Relaxation rate of a birth–death process with self-repressed production

A count n = 0, 1, 2, … rises by one at rate b(n) = 40/(n + 2) (self-repressed production) and falls by one at rate d(n) = 0.5n + 10n/(n² + 36) (decay + substrate-inhibited removal). Bound the generator's gap Δ, with no cut-off on n.

Bounds are rounded outwards (lower ones down, upper ones up), and the constant B in Hardy's inequality is rounded up. Percentages come from the printed bounds.

For any observable f, the differences f(n+1) − f(n) decay under a tridiagonal matrix whose row n is −d(n), a(n) = b(n) + d(n+1), −b(n+1). Constants drop out, so its lowest level is Δ. A positive trial vector with successive ratios v(n) gives Chen's Barta-type bound Δ ≥ inf κ(n), κ = a(n) − d(n)/v(n−1) − b(n+1)v(n).
With v = 1, κ = (n⁶ + 7n⁵ + 149n⁴ + 489n³ + 8470n² + 16332n + 118872)/[2(n + 2)(n + 3)(n² + 36)(n² + 2n + 37)], and runs 7.44, 4.06, 8/3, 151/78, 1.50, 1.23, …. Its infimum is the limit n → ∞, so Δ ≥ 1/2.
With v = 10/9, κ = (9n⁷ + 153n⁶ + 811n⁵ + 15511n⁴ + 11120n³ + 687188n² + 400968n + 8567280)/[180(n + 2)(n + 3)(n² + 36)(n² + 2n + 37)], and runs 5.96, 3.03, 347/180, 1.41, 1.14, 1.00, 0.935, 309/340, 0.909, 0.926, …. Its least value is at n = 7, so Δ ≥ 309/340.

From π(n+1)/π(n) = b(n)/d(n+1), the equilibrium π runs 0.000018, 0.00046, 0.0041, 0.019, 0.054, 0.11, 0.16, 0.19, 0.17, 0.13, 0.083, 0.045, 0.021, 0.0083, 0.0029, …, with median 7. Hardy's inequality gives Δ ≥ 1/(4B), where B is the largest product of a tail's probability and the resistance Σ1/(πb) between it and the median. From the unrounded π, the largest on each side are 0.1857 × 2.851 for n ≤ 5 and 0.2926 × 2.648 for n ≥ 9. So Δ ≥ 1/(4 × 0.775) ≥ 0.322.

To force κ ≥ x, take p(n) = b(n+1)v(n) from the pivots p(n) = a(n) − x − b(n)d(n)/p(n−1). Long values of b, d and a are shown to five digits, but used unrounded:
n | b | d | a | p at x = 0.95, rounded down | at 0.96, up
0 | 20 | 0 | 1537/74 | 19.82 | 19.82
1 | 40/3 | 57/74 | 89/6 | 13.36 | 13.36
2 | 10 | 1.5 | 73/6 | 10.09 | 10.09
3 | 8 | 13/6 | 140/13 | 8.101 | 8.092
4 | 20/3 | 36/13 | 3655/366 | 6.757 | 6.745
5 | 40/7 | 405/122 | 401/42 | 5.79 | 5.776
6 | 5 | 23/6 | 317/34 | 5.063 | 5.046
7 | 40/9 | 147/34 | 416/45 | 4.499 | 4.477
8 | 4 | 4.8 | 241/26 | 4.051 | 4.021
9 | 40/11 | 137/26 | 3505/374 | 3.691 | 3.647
10 | 10/3 | 195/34 | 8981/942 | 3.404 | 3.332
11 | 40/13 | 1947/314 | 380/39 | 3.188 | 3.058
12 | 20/7 | 20/3 | 5735/574 | 3.066 | 2.803
13 | 8/3 | 585/82 | 1787/174 | 3.115 | 2.523
14 | 2.5 | 441/58 | 920/87 | – | 2.081
15 | 40/17 | 1405/174 | 10.901 | – | 0.811
16 | 20/9 | 624/73 | 11.245 | – | −13.13
As p(13) ≥ (6/5)b(14), continue with v = 6/5. Then κ(14 + j) − 0.95 ≥ (5j⁷ + 498j⁶ + 21128j⁵ + 495462j⁴ + 6910499j³ + 56917176j² + 253155936j + 459493632)/[60(j + 17)(j + 16)(j² + 30j + 261)(j² + 28j + 232)] ≥ 0, so Δ ≥ 0.95. The pivot −13.13 shows that a finite block has a level at or below 0.96, so Δ ≤ 0.96.

The same two tests, with x optimized:
pivots kept | tail v | Δ ≥ | Δ ≤ | width over the best upper bound | seconds
3 | 10/9 | 0.908 | 9.09 | 855% | 0.3
6 | 10/9 | 0.908 | 3.33 | 253% | 0.4
9 | 9/8 | 0.937 | 1.58 | 67% | 0.3
12 | 11/10 | 0.9536 | 1.07 | 12% | 0.4
15 | 11/10 | 0.95703 | 0.9657 | 0.91% | 0.3
18 | 11/10 | 0.957472 | 0.95769 | 0.023% | 0.4
21 | 21/20 | 0.957484 | 0.957487 | <0.001% | 0.4

So 0.957484 ≤ Δ ≤ 0.957487, a width of under 0.001% of the upper bound. Hardy reaches 34% of that bound, and v = 10/9 reaches 95%. The test function n has ⟨b⟩/Var n ≈ 4.49/4.54, about 1.03 times that bound (uncertified).